Exactly solvable pieces for the spin-3/2 Heisenberg model on a bond-depleted simple cubic lattice, J = (1, 1, 1)

Spins 3/2 sit on an infinite simple cubic lattice with 1/6 of its bonds removed. Its 3D cell has four sites (A1, A2, B1, B2), and A1(1,0,0) is A1 shifted by (1,0,0) cells. Each cell's ten bonds form three symmetry classes:
class 1, J₁ = 1: A1–A1(1,0,0), A1–A1(0,1,0), A2–A2(1,0,0), A2–A2(0,1,0) (making sheets)
class 2, J₂ = 1: B1–B1(1,0,0), B2–B2(0,1,0) (making chains)
class 3, J₃ = 1: A1–B1, A1–B2, A2–B1, A2–B2(0,0,−1) (making chains)
H = Σ J Sᵢ·Sⱼ counts each bond once, with ħ = 1. Bound the ground-state energy per site, e.

Decimal bounds are rounded outwards (lower ones down, upper ones up). Gaps and percentages come from the printed numbers.

Let cₖ be the mean of ⟨S·S⟩ over class k. The classes have 1, 1/2 and 1 bonds per site, so e = c₁ + (1/2)c₂ + c₃. An operator inequality on a small piece, averaged over its symmetry copies, constrains c₁, c₂ and c₃ in any state. Minimizing e under such constraints gives a lower bound. A piece's sites are numbered as listed, and a sum of spins shares its letter with its quantum number.

Single bonds allow −15/4 ≤ c₁, c₂, c₃ ≤ 9/4, so e ≥ −75/8, with the optimum c = (−15/4, −15/4, −15/4).

Stars.
(a) On the four-arm star {B1, A1, A2, B1(1,0,0), B1(−1,0,0)}, K = S₂+S₃+S₄+S₅ and T = S₁+K give S₁·K = (1/2)T(T+1) − (1/2)K(K+1) − 15/8, with minimum −21/2 at (K, T) = (6, 9/2) (next −9 at (5, 7/2), then −15/2 at (4, 5/2)). Its bonds 1–4, 1–5 (class 2) and 1–2, 1–3 (class 3) give 2c₂ + 2c₃ ≥ −21/2, which the last optimum's −15 violates.
(b) On the six-arm star {A1, B1, B2, A1(1,0,0), A1(−1,0,0), A1(0,1,0), A1(0,−1,0)}, K = S₂+…+S₇ and T = S₁+K give S₁·K = (1/2)T(T+1) − (1/2)K(K+1) − 15/8, with minimum −15 at (K, T) = (9, 15/2) (next −27/2 at (8, 13/2), then −12 at (7, 11/2)). Its bonds 1–4, 1–5, 1–6, 1–7 (class 1) and 1–2, 1–3 (class 3) give 4c₁ + 2c₃ ≥ −15, which the last optimum's −45/2 violates.
By (a) and (b), e = (1/4)(2c₂ + 2c₃) + (1/4)(4c₁ + 2c₃) ≥ −21/8 − 15/4 = −51/8, now at c = (−21/8, −3, −9/4).

Complete multipartite pieces.
(c) On the square {A1, B1(1,0,0), B1, A1(1,0,0)} (opposite corners first), K = S₁+S₂, L = S₃+S₄ and T = K+L give K·L = (1/2)T(T+1) − (1/2)L(L+1) − (1/2)K(K+1), with minimum −12 at (K, L, T) = (3, 3, 0) (next −11 at (3, 3, 1)). Its bonds 1–4 (class 1), 2–3 (class 2) and 1–3, 2–4 (class 3) give c₁ + c₂ + 2c₃ ≥ −12, which the last optimum's −81/8 satisfies.
They gain nothing, as c = (−21/8, −3, −9/4) still satisfies both inequalities kept for these pieces. The other is 4c₁ ≥ −12, from equal weights on the square {A1, A1(1,1,0), A1(1,0,0), A1(0,1,0)} (opposite corners first).

Trial states give upper bounds.
Put B1 and B2 down and A1 and A2 up, reversing with each step along the first or second axis. Then 4 of 4, 2 of 2 and 4 of 4 bonds are antiparallel, so c = (−9/4, −9/4, −9/4) and e ≤ −45/8 = −5.625.
On each antiparallel bond, with i up and j down, now apply exp(−2iθ SˣᵢSʸⱼ), and write s = sin θ, u = cos θ. These gates commute, and a partner of spin S shortens a site's mean spin by u^(2S). Summing 2S over a site's partners gives m = 18 (A1, A2) and 12 (B1, B2). With g = uᵐ⁻¹, a gated bond's ⟨S·S⟩ is multiplied by gᵢgⱼ + s(gᵢ + gⱼ):
  c₁ = −(9/4)u³⁴ − (9/2)su¹⁷
  c₂ = −(9/4)u²² − (9/2)su¹¹
  c₃ = −(9/4)u²⁸ − (9/4)su¹¹ − (9/4)su¹⁷
At s = 0.07, c ≈ (−2.3719, −2.4383, −2.4048) and e ≤ −5.9958.

Each row keeps the pieces above it, except in the last column. Gaps run from the exact fractions above to the −5.9958 of the gated state, relative to its magnitude.
pieces added | inequalities kept for these pieces (the strongest for each left side) | e ≥ | gap | e ≥ from these and single bonds
single bonds | 6 | −9.3750 | 56% | −9.3750
stars | 10 | −6.3750 | 6.3% | −6.3750
complete multipartite pieces | 2 | −6.3750 | 6.3% | −7.5000
The last column also rests on:
  for complete multipartite pieces, e = (1/2)(c₁ + c₂ + 2c₃) + (1/8)(4c₁) ≥ −6 − 3/2 = −15/2
Of the inequalities kept in all rows together, eight aren't printed above, as no bound in the table needs them.

So −6.3750 ≤ e ≤ −5.9958. The gated state leaves slack 0.8138 in (a) and 0.7028 in (b). Multiplied by 1/4 and 1/4, that is 54% and 46% of the gap of 0.3792. With e ≤ −5.9958, single bonds and the lettered inequalities force −3.380 ≤ c₁ ≤ −1.495; c₂ ≤ −0.741; c₃ ≤ −0.741.

Varying J₃ alone also uses:
  2c₂ ≥ −6, from equal weights on the two-arm star {B1, B1(1,0,0), B1(−1,0,0)}
  c₂ + 2c₃ ≥ −33/4, from equal weights on the three-arm star {B1, A1, A2, B1(1,0,0)}
  2c₁ + 2c₃ ≥ −21/2, from equal weights on the four-arm star {A1, B1, B2, A1(1,0,0), A1(−1,0,0)}
  4c₁ ≥ −21/2, from equal weights on the four-arm star {A1, A1(1,0,0), A1(−1,0,0), A1(0,1,0), A1(0,−1,0)}
The bound is then a broken line:
J₃ | optimal c | e ≥
0 to 1 | (−21/8, −3, −9/4) | −33/8 − (9/4)J₃
1 to 2 | (−9/4, −9/4, −3) | −27/8 − 3J₃